Bounds on the strength of the ¹Ag → ¹B₁u line of tetracyanoquinodimethane

Tetracyanoquinodimethane, C₁₂H₄N₄, has the SMILES N#CC(C#N)=C1C=CC(=C(C#N)C#N)C=C1, whose order numbers its heavy atoms. It is held planar, with these (y, z) in Å and their images under y → −y and z → −z: N1 (−2.21, 4.17), C2 (−1.21, 3.57), C3 (0, 2.82), C6 (0, 1.43), C7 (1.24, 0.68). Hydrogens lie on the outer bisectors, with C–H = 1.09 Å. Ĥ is the Coulomb Hamiltonian of 6 of its 16 valence π electrons (98 electrons in all are frozen) in 11 orbitals: π₆² π₇² π₈² of Hartree–Fock (RHF) in 6-31G, and the 8 virtual π combinations closest to the STO-3G space. Its rounded integrals define a finite-basis problem, not the continuum one. Energies are in mEh, with totals counted from E(RHF) = −674.164 Eh. The Fock levels are π₆ −448 (18% each on C6 and C9), π₇ −435, π₈ −340 (21% each on C10 and C3), π₉ −28 (16% each on C10 and C3), π₁₀ 146 (25% each on C6 and C9), π₁₁ 178, π₁₂ 253, π₁₃ 254, π₁₄ 308, π₁₅ 394 (13% each on C10 and C3) and π₁₆ 431 (11% each on C6 and C9). Percentages are uncertified weights of orbitals on atoms and, below, of vectors in excitations i → a of the RHF determinant (only the largest are listed). The active orbitals are then relaxed to minimize the mean energy of the two states below (CASSCF), and keep their names.

ψ₀ is the lowest of 2335 ¹Ag states and ψ₁ the lowest of 2260 ¹B₁u states (in D₂h), ω above it. Bound T = |⟨ψ₁|Σz|ψ₀⟩|, with the sum over electrons, in bohr, and this component's oscillator strength f = ⅔ωT² (ω in Eh), given sharp floors under the next level of each symmetry. The trial pairs φ₀, φ₁ start from the determinant with RHF's occupations and its best combination of single excitations (rank 0/1), and are improved by the Ritz method in their Krylov spaces. Bounds are rounded outwards. Widths are taken from the printed bounds; other table entries, intermediate steps and diagnostics use unrounded values.

As an exception, the bounds on f come from the printed ones on T and ω. The sines s₀ and s₁ and the margin e are rounded up, and the percentage after “at least” down.

ψ₁ is 88% π₈ → π₉ and 4.8% π₆ π₈ → π₉². The second levels, rounded down and proved by untimed Cholesky factorizations, are β = 99 for ¹Ag (44% π₈² → π₉²) and 269 for ¹B₁u (39% π₆ π₈ → π₉²). Filling the highest eigenvalues of z in these orbitals, 7.25, 7.16 and 5.49, with 6 electrons gives ‖Σz‖ ≤ 39.9.

A trial state with mean energy E and spread σ is within an angle tan θ ≤ σ/(β − E) of its target; call the resulting sines s₀ and s₁. Let t = |⟨φ₁|Σz|φ₀⟩|, and let Δ_j = √(‖Σz φ_j‖² − t²) be the size of whatever else the operator makes of φ_j. Splitting each ψ along and across its φ, Cauchy–Schwarz puts T within e = s₁Δ₀ + s₀Δ₁ + s₀s₁‖Σz‖ of t cos θ₀ cos θ₁.

At Krylov 6, tan θ₀ ≤ 23.42/(99 + 60.05) and tan θ₁ ≤ 22.34/(269 − 106.70), so s₀ = 0.146 and s₁ = 0.137. There t = 4.105, Δ₀ = 2.00 (65% π₇ → π₁₁ and 6.2% π₆ → π₁₀) and Δ₁ = 6.72 (42% π₈² → π₉² and 17% π₈ → π₁₀). So e = 0.137×2.00 + 0.146×6.72 + 0.146×0.137×39.9 ≈ 2.1, and T lies between 0.9801×4.105 − e and 4.105 + e, in [1.9, 6.2]. Temple's corrections σ²/(β − E) are 3.45 and 3.07, which put ω in [163.6, 170.2] about E₁ − E₀ = 166.75.
trial pair | dimensions | ms | t | Δ₀ | Δ₁ | s₀ | s₁ | T | ω | f
rank 0/1 | 1/7 | 0.3 | 5.075 | 2.36 | 7.28 | 0.898 | 0.870 | [0, 45] | [−182, 568] | ≤ 770
Krylov 2 | 2/2 | 12 | 4.806 | 2.14 | 7.05 | 0.530 | 0.471 | [0, 20] | [120, 221] | [0, 59]
Krylov 4 | 4/4 | 20 | 4.378 | 1.98 | 6.87 | 0.259 | 0.238 | [0, 9.1] | [156, 178] | [0, 9.9]
Krylov 6 | 6/6 | 27 | 4.105 | 2.00 | 6.72 | 0.146 | 0.137 | [1.9, 6.2] | [163.6, 170.2] | [0.3, 4.4]
Krylov 8 | 8/8 | 33 | 4.033 | 2.05 | 6.68 | 0.0810 | 0.0601 | [3.1, 4.9] | [166.2, 168.0] | [1.0, 2.7]
Krylov 12 | 12/12 | 48 | 4.051 | 2.05 | 6.67 | 0.0199 | 0.0127 | [3.88, 4.22] | [166.903, 166.994] | [1.67, 1.99]
Krylov 16 | 16/16 | 62 | 4.062 | 2.05 | 6.66 | 0.00291 | 0.00311 | [4.035, 4.088] | [166.931, 166.935] | [1.811, 1.860]
Krylov 24 | 24/24 | 90 | 4.063 | 2.05 | 6.66 | 4.26×10⁻⁵ | 8.31×10⁻⁵ | [4.06216, 4.06308] | [166.933, 166.934] | [1.83639, 1.83724]

At Krylov 24, 62% of e comes from the lower state's angle alone; the upper state is 163 below its β, and the lower one 160. T's interval, of first order in the errors, is 0.023% of its middle wide, while ω's, of second order, is 0.00060%. This space has no diffuse or outer correlating orbitals, so the real line can lie far from the model's. The starting pair gives f = 2.72, at least 48% too high.